A spin-4 Bose gas with collision energies 1, 0, 3, 4, 4: bounds for all particle numbers

N bosons of spin f = 4 share one spatial mode, so each has 9 states. With n_F the number of pairs of total spin F = 0, 2, 4, 6, 8,
H = n₀ + 3 n₄ + 4 n₆ + 4 n₈.
Bound the ground-state energy E_N for every N, and the energy per pair e = lim 2E_N/N².

Bounds are rounded outwards (lower ones down, upper ones up), and the certificate's constant and x_F terms down. Gaps and percentages come from the printed numbers.

The energy per pair is linear in the fractions x_F of pairs with each F, and any condensate bounds it from above. In one Zeeman state the x_F are squared Clebsch–Gordan coefficients, and the energies are about 4 for |4⟩, 4 for |3⟩, 3.685 for |2⟩, 2.954 for |1⟩ and 2.928 for |0⟩. The lowest has x = (1/9, 100/693, 162/1001, 20/99, 490/1287). Among all superpositions of two Zeeman states, the following have the two lowest interior minima. The state √p |4⟩ + √(1 − p) |−4⟩ has 4 p² + 4 (1 − p)² + (2252/1287) p(1 − p), which is 3137/1287 ≤ 2.438 at p = 1/2. The state √p |1⟩ + √(1 − p) |−1⟩ has at most (8872/3003) p² + (8872/3003) (1 − p)² + 4.8368 p(1 − p), which is at most 2.687 at p = 1/2. A search over all 9 amplitudes finds nothing below the best of these, so e ≤ 2.438, with x ≈ (0.111, 0.283, 0.098, 0.008, 0.500).

For k = 1, …, 8, the rank-k multipole's square, N + 2 Σ R_k(F) n_F with the 6j symbol R_k(F) = 9{4 4 F; 4 4 k}, isn't negative. So G_k = Σ R_k(F) x_F ≥ −1/(N − 1), which tends to 0. Minimizing over the x_F under such conditions bounds e from below. Start from e ≥ 0 at x₂ = 1, and each time impose the violated one that gains most. Only the closest runners-up are named, and bounds come from the unrounded minima.
1. G₁ = (−20 x₀ − 17 x₂ − 10 x₄ + x₆ + 16 x₈)/20 is −0.85 there. Imposing G₁ ≥ 0 gives e ≥ 2.060, at x₂ = 16/33 and x₈ = 17/33. In its place, G₃ (which was −0.22) would give 0.941, G₆ (which was −0.51) would give 0.339 and G₄ (which was −0.15) would give 0.129.
2. G₆ = (2860 x₀ − 1469 x₂ + 1030 x₄ + 601 x₆ + 16 x₈)/2860 is −16/65 there. Imposing G₆ ≥ 0 gives e ≥ 2.275, at x₀ ≈ 0.158, x₂ ≈ 0.313 and x₈ ≈ 0.529. In its place, G₄ (which was −0.022) would give 2.086.
3. G₃ = (−770 x₀ − 167 x₂ + 365 x₄ − 119 x₆ + 196 x₈)/770 is −0.091 there. Imposing G₃ ≥ 0 gives e ≥ 2.417, at x₀ = 1/9, x₂ = 200/693, x₄ = 2/21 and x₈ = 50/99. In its place, G₇ (which was −0.078) would give 2.417.
All 8 now hold. As Σ x_F = 1,
x₀ + 3 x₄ + 4 x₆ + 4 x₈ ≥ 2.4168 + 1.472 G₁ + 1.612 G₆ + 1.557 G₃ + 1.4114 x₆,
so for every N, 2.4168 N(N − 1) − 4.641 N ≤ 2E_N ≤ (3137/1287) N(N − 1). This certificate is rounded. The unrounded one, which isn't printed, proves the stronger 2.417.

Unrounded, the best condensate has G₁ = 0, G₂ ≈ 0.51, G₃ = 0, G₄ ≈ 0.098, G₅ = 0, G₆ ≈ 0.0056, G₇ = 0, G₈ ≈ 0.26. With its energy rounded up to 2.438, the excess of 0.0212 over 2.4168 comes from the certificate's terms (multiplier times value in the unrounded state), led by 1.4114·0.00808 for x₆ (54%) and 1.612·0.00559 for G₆ (43%). The other 3% is rounding.

Any q of the bosons have at least the q-particle ground energy, so that energy per pair also bounds e. It can be taken for the plain H, or after subtracting the best multiples of the G_k.
q | levels | e ≥, plain | e ≥, with G_k | gap | time
2 | 5 | 0.000 | 2.417 | 2.5% | <1 ms
3 | 13 | 1.548 | 2.417 | 2.5% | 0.1 s
4 | 33 | 1.548 | 2.419 | 2.2% | 0.3 s
6 | 151 | 1.920 | 2.422 | 1.9% | 0.5 s
8 | 526 | 2.065 | 2.423 | 1.8% | 1 s
Gaps are shares of 148/45 − 2.438, the gain over the mean pair energy. So 2.423 ≤ e ≤ 2.438, with the lower bound from the row q = 8, whose own certificate isn't printed. With the energy capped at that upper bound, the linear program proves that the optimal condensate has 0.104 ≤ x₀ and a spin per boson, √(20 G₁), of at most 0.47.

At finite N, the bounds on E_N are:
N | ≥ (same certificate) | ≥ (linear program at this N) | ≤ (diagonalization) | ≤ (condensate)
6 | 22.3 | 25.0 | 28.9 | 36.6
8 | 49.1 | 51.6 | 57.9 | 68.3
9 | 66.1 | 68.3 | 77.3 | 87.8
12 | 131.6 | 132.0 | 145.3 | 160.9
16 | 252.8 | 252.9 | 271.7 | 292.5